Certified correlations of the spin-(1, ½, ½, ½, ½, 1) Heisenberg meta-phenylene chain

Each cell n ∈ ℤ has spins aₙ, bₙ, cₙ, dₙ, fₙ and gₙ of lengths 1, ½, ½, ½, ½ and 1 (ħ = 1), and

H = Σₙ [aₙ·bₙ + bₙ·cₙ + cₙ·fₙ + fₙ·gₙ + aₙ·dₙ + dₙ·gₙ + gₙ·aₙ₊₁].

Bound the mean of O = aₙ·dₙ, averaged over n, in every ground state, and then other correlations.

Bounds, including those on probabilities, are rounded outwards (lower ones down, upper ones up). Widths and probabilities come from the printed bounds.

The spectrum of O runs from −1 to 0.5. A matrix-product state of bond dimension χ = 48 has energy at most U = −5.0084 per cell. A ground state of H is a trial state for H + tΣₙO, so if that operator's energy is at least L(t), then t⟨O⟩ ≥ L(t) − U.

For t = −1, that operator is the sum of the translates of

K = a₁·b₁ + b₁·c₁ + c₁·f₁ + f₁·g₁ + d₁·g₁ + g₁·a₂.

The lowest sectors of K begin at −4.690 for total spin 0, −4.626 for 1 and −4.148 for 2. So ⟨O⟩ ≤ (−4.690 + 5.0084)/(−1) ≤ −0.318.

Averaged over translations, any state's density matrix on the consecutive sites d₁, f₁, g₁, a₂, b₂, c₂, d₂, f₂, g₂ (written d₁…g₂) has equal marginals on its first and last three spins. Minimizing the energy over all such matrices, at round values of t picked with hindsight from the optimization below, gives:

t | L(t) | ⟨O⟩
−2 | −4.704 | ≤ −0.152
−1 | −4.587 | ≤ −0.421
−0.5 | −4.805 | ≤ −0.406
1 | −5.898 | ≥ −0.890
2 | −6.781 | ≥ −0.887
5 | −9.635 | ≥ −0.926

With t optimized for each side, and shown rounded, the interval closes as follows. A longer cluster gave a lower L(0) and is left out. Each row rests on separate certificates, which are not printed. At infinite t, H drops out, which leaves a bound on O alone, such as an end of its spectrum. Widths are fractions of the operator's spectral range.

best cluster tried of each length, by L(0) | L(0) | best t (lower, upper) | ⟨O⟩ | width | time
a₁…a₂ | −5.460 | ∞, −1.107 | −1 to −0.344 | 44% | 0.2 s
g₁…a₃ | −5.131 | 1.546, −0.782 | −0.890 to −0.408 | 32% | 0.7 s
d₁…g₂ | −5.118 | 1.446, −0.759 | −0.882 to −0.437 | 30% | 0.7 s

Without any U, d₁…g₂ allows −1 to 0.5; with U = −3.49999 (χ = 1), −1 to 0.497; with U = −4.521 (χ = 2), −1 to 0.022; with U = −4.906 (χ = 4), −0.935 to −0.319; with U = −4.995 (χ = 8), −0.891 to −0.419.

The same method bounds other means. The last two columns, from the density matrix that gives L(0) and from the trial state, are uncertified.

operator | spectral range | proved on d₁…g₂ | width | at L(0) | trial state
aₙ·bₙ | 1.5 | −0.908 to −0.407 | 33% | −0.700 | −0.710
bₙ·cₙ | 1 | −0.618 to −0.183 | 44% | −0.422 | −0.436
aₙ·dₙ | 1.5 | −0.882 to −0.437 | 30% | −0.693 | −0.663
gₙ·aₙ₊₁ | 3 | −1.640 to −1.166 | 16% | −1.435 | −1.390
cₙ·dₙ | 1 | −0.407 to −0.043 | 36% | −0.224 | −0.233
dₙ·fₙ | 1 | 0.103 to 0.25 | 15% | 0.207 | 0.211
(gₙ·aₙ₊₁)² | 3 | 1.992 to 3.003 | 34% | 2.530 | 2.389
aₙ·cₙ | 1.5 | 0.169 to 0.487 | 21% | 0.377 | 0.382
fₙ·aₙ₊₁ | 1.5 | 0.187 to 0.5 | 21% | 0.427 | 0.387

These averages over n have consequences. The spins aₙ and bₙ add up to ½ with mean probability 60.4 to 93.9%. The spins aₙ and dₙ add up to ½ with mean probability 62.4 to 92.2%. The spins gₙ and aₙ₊₁ are entangled for at least some n, as −1.166 < −1, the limit for separable states.